The scattering length of the finite-range potential r⁶(1 − r⁴) in the s wave, bounded by its Born series

In the continuum in three dimensions, H = −∇² + g v(r) (ħ = 1, mass ½), with v(r) = r⁶(1 − r⁴) for r < 1 and v = 0 beyond. At zero energy and ℓ = 0 the radial function R approaches 1 − a/r. How tightly do N Born terms confine a at g = 80 and g = −20, and what changes with ℓ = 1?

Bounds are rounded outwards (lower ones down, upper ones up), as is the limit on the eigenvalues x, but coefficients in formulas go to the nearest. Percentages, except shares of μ, come from the printed numbers.

Expand R = Σ(−g)ⁿfₙ from the free solution f₀ = 1. Later orders are bounded and solve −fₙ₊₁″ − 2fₙ₊₁′/r = v fₙ with fₙ₊₁′(1) = −fₙ₊₁(1). Then a = m₀g − m₁g² + m₂g³ − …, with mₙ = fₙ₊₁(1).

v f₀ = r⁶ − r¹⁰
f₁ = 1/24 − r⁸/72 + r¹²/156
m₀ = 4/117 ≈ 0.03418803
v f₁ = r⁶/24 − r¹⁰/24 − r¹⁴/72 + 19r¹⁸/936 − r²²/156
f₂ = 121/74880 − r⁸/1728 + r¹²/3744 + r¹⁶/19584 − 19r²⁰/393120 + r²⁴/93600
m₁ = 1376/1044225 ≈ 0.001317724
m₂ ≈ 0.00005091072, m₃ ≈ 1.967120×10⁻⁶, m₄ ≈ 7.600706×10⁻⁸

These are moments of a positive measure μ on the eigenvalues x of the Birman–Schwinger kernel K = √v (−∇²)⁻¹ √v, and a = ∫ g dμ/(1 + gx). Here Tr K = 1/24 ≈ 0.041667, which exceeds each x, so 0 < x < 1/24. For g > −24, Jensen's inequality for dμ shows that (4g/117)/(1 + 344g/8925) is below a for repulsion and above it for attraction. For x dμ it gives a ≤ 4g/117 − (1376g²/1044225)/(1 + 0.0386354g). For (1 − 24x)dμ, whose mean is (m₁ − 24m₂)/(m₀ − 24m₁) ≈ 0.0374088, it gives a ≥ 0.0250778g/(1 + 0.0374088g) + 0.00911023g/(1 + g/24). With m₀m₂ − m₁² ≈ 4.1419×10⁻⁹, m₀m₃ − m₁m₂ ≈ 1.6570×10⁻¹⁰ and m₁m₃ − m₂² ≈ 2.1887×10⁻¹³, the two-point Gauss rule sharpens the first formula to (4g/117 + 0.0000500146g²)/(1 + 0.0400063g + 0.0000528425g²). Decimals are shown rounded, while these formulas, the Born sums and the bounds use unrounded ones. The tables use such rules for N moments, fixing nodes at the ends of the range as needed (Radau, Lobatto), and gaps are relative to a as found by direct integration.

At g = 80 the series diverges, its radius being below m₀/m₁ ≈ 25.94:
N | Born sum | lower | upper | gap
1 | 2.735 | 0.631 | 2.74 | 313%
2 | −5.698 | 0.6697 | 0.789 | 18%
3 | 20.37 | 0.6706 | 0.67350 | 0.43%
4 | −60.21 | 0.6731302 | 0.67341 | 0.042%
5 | 188.9 | 0.6731310 | 0.67313379 | 0.00041%
Direct integration (uncertified) gives 0.67313368, so the upper bound has 99% of the slack at N = 4. The hard sphere's a ≤ 1 beats the upper bound up to N = 1.

At g = −20 the sector has no bound state, since 20 < 24:
N | Born sum | lower | upper | gap
1 | −0.6838 | −4.11 | −0.68 | 114%
2 | −1.211 | −3.85 | −2.984 | 29%
3 | −1.618 | −3.085 | −3.00274 | 2.7%
4 | −1.933 | −3.0059 | −3.0032779 | 0.087%
Direct integration (uncertified) gives −3.0032794, so the four-term sum misses by 36% and the Gauss rule by 0.000050%.

With ℓ = 1, R approaches r − a/r², R/r = Σ(−g)ⁿfₙ, f₀ = 1 and −fₙ₊₁″ − 4fₙ₊₁′/r = v fₙ with fₙ₊₁′(1) = −3fₙ₊₁(1):
v f₀ = r⁶ − r¹⁰
f₁ = 1/72 − r⁸/88 + r¹²/180
m₀ = 4/495 ≈ 0.008080808
v f₁ = r⁶/72 − r¹⁰/72 − r¹⁴/88 + 67r¹⁸/3960 − r²²/180
f₂ = 17/105600 − r⁸/6336 + r¹²/12960 + r¹⁶/26752 − 67r²⁰/1821600 + r²⁴/116640
m₁ = 1568/17521515 ≈ 0.00008948998
m₂ ≈ 1.007728×10⁻⁶, m₃ ≈ 1.136552×10⁻⁸
Now Tr K = 1/72 ≈ 0.013889, so 0 < x < 1/72. For g > −72, 0.00641027g/(1 + 0.0103409g) + 0.00167054g/(1 + g/72) ≤ a ≤ 4g/495 − (1568g²/17521515)/(1 + 0.0112608g). At g = 80 that is 0.3439 ≤ a ≤ 0.34517, around the integrated 0.3449784, a gap of 0.37% instead of 0.43%. The Gauss rule (4g/495 + 0.0000100808g²)/(1 + 0.0123219g + 0.0000117510g²) gives a ≥ 0.3449765. Numerically, the largest x is 1/88.65 instead of 1/25.88, and its share of μ 98% instead of 99.7%.